Rabi model: which of two sectors lies lower

A doublet (σz = ±1, σ₊ = σ₋† = |↑⟩⟨↓|) couples to an untruncated oscillator a. In units of a's quantum,
H = a†a + 0.1σz + 0.8(a + a†)(σ₊ + σ₋).
E₁ is the lowest energy among the states that H connects to |0,↓⟩ (no quanta), and E₂ the same for |0,↑⟩. Enclose E₂ − E₁.

Bounds, which may include a small safety margin, are rounded outwards (lower ones down, upper ones up), and pivots are rounded down. Gaps come from the printed numbers.

First sector. aσ₊ annihilates |0,↓⟩, and a†σ₊ and a†σ₋ alternately generate |0,↓⟩, |1,↑⟩, |2,↓⟩, |3,↑⟩, |4,↓⟩, …. In this chain d(n) = ⟨n|H|n⟩ and β(n) = ⟨n−1|H|n⟩², counting sites from 0.
|2j,↓⟩: d(2j) = 2j − 0.1, β(2j) = 0.64(2j).
|2j+1,↑⟩: d(2j+1) = (2j+1) + 0.1 = 2j + 1.1, β(2j+1) = 0.64(2j+1).
Thus d = −0.1, 1.1, 1.9, 3.1, 3.9, 5.1, 5.9, 7.1, … and β = 0, 0.64, 1.28, 1.92, 2.56, 3.2, 3.84, 4.48, ….

Second sector. aσ₋ annihilates |0,↑⟩, and a†σ₋ and a†σ₊ alternately generate |0,↑⟩, |1,↓⟩, |2,↑⟩, |3,↓⟩, |4,↑⟩, ….
|2j,↑⟩: d(2j) = 2j + 0.1, β(2j) = 0.64(2j).
|2j+1,↓⟩: d(2j+1) = (2j+1) − 0.1 = 2j + 0.9, β(2j+1) = 0.64(2j+1).
Thus d = 0.1, 0.9, 2.1, 2.9, 4.1, 4.9, 6.1, 6.9, … and β = 0, 0.64, 1.28, 1.92, 2.56, 3.2, 3.84, 4.48, ….

In the first sector, ψ = (50, −36, 21, −9, 4, −1) has Σψ² = 4335 and Σdψ² = −250 + 1425.6 + 837.9 + 251.1 + 62.4 + 5.1 = 2332.1, and the links subtract 2(1800√0.64 + 756√1.28 + 189√1.92 + 36√2.56 + 4√3.2) ≥ 5243.9, so ⟨H⟩ ≤ (2332.1 − 5243.9)/4335 ≤ −0.671. For any weight q > 0, a link can lower the energy by at most qψ(n)² + (β/q)ψ(n−1)², by a completed square. So H ≥ diag R, with R(n) = d(n) − q(n) − β(n+1)/q(n+1) and q(0) = 0. In the second sector, q(2j) = 0.8(2j) and q(2j+1) = 0.8(2j+1) give
R(2j) = 2j + 0.1 − 0.8(2j) − 0.8 = 0.4j − 0.7,
R(2j+1) = 2j + 0.9 − 0.8(2j+1) − 0.8 = 0.4j − 0.7.
Beyond site 5, R(n) ≥ R(6) = 0.5 ≥ x = −0.618, so there the pivots of H − x, eliminated inwards by p(n) = d(n) − x − β(n+1)/p(n+1), are at least q(n). From q(6) = 4.8, rounding down:
p(5): 5.518 − 3.84/4.8 → 4.718
p(4): 4.718 − 3.2/4.718 → 4.039
p(3): 3.518 − 2.56/4.039 → 2.884
p(2): 2.718 − 1.92/2.884 → 2.052
p(1): 1.518 − 1.28/2.052 → 0.894
p(0): 0.718 − 0.64/0.894 → 0.002
All are positive, so E₂ ≥ −0.618 > −0.671 ≥ E₁.

Conversely, for E₂, ψ = (20, −18, 10, −5, 2, −1) has Σψ² = 854 and Σdψ² = 40 + 291.6 + 210 + 72.5 + 16.4 + 4.9 = 635.4, and the links subtract 2(360√0.64 + 180√1.28 + 50√1.92 + 10√2.56 + 2√3.2) ≥ 1161.01, so ⟨H⟩ ≤ (635.4 − 1161.01)/854 ≤ −0.615. For E₁, q(2j) = 0.8(2j) and q(2j+1) = 0.8(2j+1) give
R(2j) = 2j − 0.1 − 0.8(2j) − 0.8 = 0.4j − 0.9,
R(2j+1) = 2j + 1.1 − 0.8(2j+1) − 0.8 = 0.4j − 0.5.
Beyond site 5, R(n) ≥ R(6) = 0.3 ≥ x = −0.674, and from q(6) = 4.8:
p(5): 5.774 − 3.84/4.8 → 4.974
p(4): 4.574 − 3.2/4.974 → 3.93
p(3): 3.774 − 2.56/3.93 → 3.122
p(2): 2.574 − 1.92/3.122 → 1.959
p(1): 1.774 − 1.28/1.959 → 1.12
p(0): 0.574 − 0.64/1.12 → 0.002
Hence 0.053 ≤ E₂ − E₁ ≤ −0.615 + 0.674 = 0.059.

With more digits, and the two gaps' sum relative to the splitting of about 0.0555:
last site kept | E₁ | E₂ | both gaps/splitting | decided | time
1 | [−0.73, −0.49] | [−0.71, −0.39] | 10 | no | 7 ms
2 | [−0.694, −0.625] | [−0.634, −0.556] | 2.6 | no | 6 ms
4 | [−0.6729, −0.6705] | [−0.6175, −0.6145] | 0.097 | yes | 8 ms
5 | [−0.67232, −0.67203] | [−0.61688, −0.61647] | 0.013 | yes | 6 ms
7 | [−0.6722501, −0.6722472] | [−0.6167819, −0.6167777] | 1.3e-4 | yes | 6 ms
So 0.0554653 ≤ E₂ − E₁ ≤ 0.0554724 from the last row, against 0.2 without the coupling. The last row's upper states have ⟨a†a⟩ ≈ 0.569 and ⟨σz⟩ ≈ −0.366, against ⟨a†a⟩ ≈ 0.710 and ⟨σz⟩ ≈ 0.186 (uncertified).

With the couplings scaled by λ:
λ | E₂ − E₁
0.25 | [0.184, 0.185]
0.5 | [0.144, 0.145]
0.75 | [0.0967, 0.0968]
1 | [0.0554, 0.0555]
1.25 | [0.0270, 0.0271]
1.5 | [0.0112, 0.0113]
2 | [0.00119, 0.00120]